The 6hδ level of NH⁷⁺ at R = 3 bohr

An electron in ℝ³ has H = −½Δ − 7/r_A − 1/r_B in atomic units, with A and B fixed 3 apart. In ξ = (r_A+r_B)/3 and η = (r_B−r_A)/3, 6hδ has axial angular momentum m = 2, no node in ξ and 3 nodes in η. We enclose the 6hδ eigenvalue E.

Bounds are rounded outwards (lower ones down, upper ones up). Gaps and percentages come from the printed numbers, unless stated otherwise.

At R = 0 the level is the 6h state of charge 8, at −8/9. 3dδ, 4fδ, 5gδ and 6hδ never cross, so at large R they end at −49/18 (n = 3 on A), −49/32 (n = 4 on A), −49/50 (n = 5 on A) and −49/72 (n = 6 on A), 6hδ with parabolic numbers n₁ = 0, n₂ = 3. The united-atom series −8/9 − (112/57915)R² estimates −0.9063, without proof.

With E = −(2/9)p², 2r_Ar_B(H−E) splits into
X = −∂(ξ²−1)∂ + 4/(ξ²−1) + p²(ξ²−1) − 24ξ on ξ > 1 and Y = −∂(1−η²)∂ + 4/(1−η²) + p²(1−η²) − 18η on |η| < 1.
Let α be X's lowest eigenvalue, and β Y's fourth. Both grow with p, and they cancel at the p of 6hδ. So any p and λ with α ≥ λ ≥ −β prove E ≥ −(2/9)p², and the reverse inequalities prove the reverse.

For a lower bound take p = 2.03 and λ = −32.95, and put ν = 24/2p = 1200/203 and x = 4.06(ξ−1). Expand in Laguerre functions, f = x e^(−x/2) Σ cₖLₖ⁽²⁾(x), whose squared norms go as the binomials C(k+2,2). X is the diagonal 8.12(k+3/2) − ν(ν−1) − 24, plus D†D with D = x d/dx + x/2 − 997/203, minus 8.12/(x+8.12). D†D is a sum of squares that link neighbouring k. The last term is −1 plus more squares, since f²x/(x+8.12) is the minimum of (f−d)² + xd²/8.12 over a second series d with coefficients dₖ. Dropping the squares that reach k ≥ 3 can only lower X + 32.95. It leaves a diagonal tail ≥ 15.4 and this form, exact in the proof and rounded here:
−8.902c₀² − 2.347c₁² + 44.03c₂² + (3.911c₀ + 3c₁)² + 3(2.911c₁ + 4c₂)² + (c₀ − d₀)² + 3(c₁ − d₁)² + 6(c₂ − d₂)² + 0.3695(d₀ − d₁)² + 1.478(d₁ − d₂)².
Gaussian elimination, here and below on the exact form, gives the pivots 1.37 (d₀), 6.67 (c₀), 4.74 (d₁), 13.1 (c₁), 6.97 (d₂), 2.52 (c₂). Each negative one counts an eigenvalue under λ, and with no negative pivot, α ≥ −32.95.

On series Σ (2l+1)uₗPₗ⁽²⁾(η) of associated Legendre functions, Y − 32.95 has the form Σ C(l+2,4)[(2l+1)(l²+l−50.95)uₗ² + 18(l+3)(uₗ−uₗ₊₁)² + 4.1209(l+3)(l+4)(uₗ−uₗ₊₂)²/(2l+3)]. Dropping the squares that reach l ≥ 9 leaves a tail ≥ 39.05 and this symmetric 7×7 band matrix:
l | diagonal | to l+1 | to l+2 | pivot
2 | −117.1 | −90 | −17.66 | −117
3 | −637.1 | −540 | −96.15 | −568
4 | −1416 | −1890 | −314.7 | −925
5 | −240.8 | −5040 | −798.8 | 3281
6 | 10281 | −11340 | −1731 | 4412
7 | 44363 | −22680 | – | 9220
8 | 99559 | – | – | 16558
With 3 negative pivots, β ≥ 32.95 and E ≥ −(2/9)(2.03)² ≥ −0.916.

For an upper bound keep every square, but set the coefficients with k ≥ 3 or l ≥ 9 to zero, which can only raise α and β. At p = 2, λ = −33.2 and ν = 6, X + 33.2 gives
−9.8c₀² − 5.4c₁² + 37.2c₂² + (4c₀ + 3c₁)² + 3(3c₁ + 4c₂)² + 6(2c₂)² + (c₀ − d₀)² + 3(c₁ − d₁)² + 6(c₂ − d₂)² + 0.375(d₀ − d₁)² + 1.5(d₁ − d₂)² + 3.75d₂²,
which is about −6.9 at (d₀, c₀, d₁, c₁, d₂, c₂) = (3, 5, −1, −3, 0, 1), so α < −33.2. Y − 33.2 gives Σ C(l+2,4)[(2l+1)(l²+l−51.2)uₗ² + 18(l+3)(uₗ−uₗ₊₁)² + 4(l+3)(l+4)(uₗ−uₗ₊₂)²/(2l+3)]:
l | diagonal | to l+1 | to l+2 | pivot
2 | −118.9 | −90 | −17.14 | −119
3 | −648.7 | −540 | −93.33 | −581
4 | −1459 | −1890 | −305.5 | −978
5 | −363.3 | −5040 | −775.4 | 2982
6 | 9993 | −11340 | −1680 | 3370
7 | 47129 | −22680 | – | 532
8 | 146032 | – | – | −1.43×10⁶
With 4 negative pivots, β < 33.2 and E < −0.888.

Keeping N Laguerre and L Legendre terms, and tuning p, gives these bounds on E. The spreads are the distances between the two bounds on α, and on β, at the true p.
N | L | α spread | β spread | lower | upper | gap/(−E) | time
0 | 0 | – | – | −2.77 | none | – | 6 ms
2 | 5 | 5 | 5 | −1.09 | −0.81 | 31% | 7 ms
3 | 7 | 0.4 | 0.2 | −0.914 | −0.897 | 1.9% | 8 ms
4 | 9 | 0.006 | 0.0003 | −0.90266 | −0.90249 | 0.019% | 9 ms
5 | 9 | 1×10⁻⁷ | 0.0003 | −0.9025750 | −0.9025655 | 0.0011% | 9 ms
5 | 11 | 1×10⁻⁷ | 2×10⁻⁷ | −0.9025658215 | −0.9025658131 | 9.3×10⁻⁷% | 8 ms
The first row, with no squares, solves 6p + 12/p − 144/p² = 13. With long cuts but one whole group of squares omitted, the bound is −1.88 without 18(1−η) (108% too low), −1.15 without D†D (27% too low), −0.981 without p²(1−η²) (8.7% too low) and −0.916 without the differences of the dₖ (1.5% too low). The estimate −0.9063 was 0.41% too low.

Uncertified, the eigenfunctions of X and Y for 6hδ have ⟨ξ⟩ = 2.794, ⟨ξ²⟩ = 8.409, ⟨η⟩ = −0.081 and ⟨η²⟩ = 0.414. So ⟨1/r_A⟩ = (2/3)(2.794 − 0.081)/(8.409 − 0.414) = 0.226, ⟨1/r_B⟩ = (2/3)(2.794 + 0.081)/(8.409 − 0.414) = 0.240. Their unrounded values give ⟨−½Δ⟩ = 0.920 and, by the virial theorem, dE/dR = −0.0060.

Changing the number of η nodes from 3, cuts that reach a gap of 0.01% before rounding give:
level | ξ, η nodes | p | N | L | E
3dδ | 0, 0 | 3.7 | 2 | 8 | [−3.0329, −3.0326]
4fδ | 0, 1 | 2.9 | 3 | 8 | [−1.8646, −1.8645]
5gδ | 0, 2 | 2.4 | 4 | 8 | [−1.2800, −1.2798]
6hδ | 0, 3 | 2.0 | 5 | 9 | [−0.90258, −0.90256]
7iδ | 0, 4 | 1.7 | 6 | 9 | [−0.66069, −0.66064]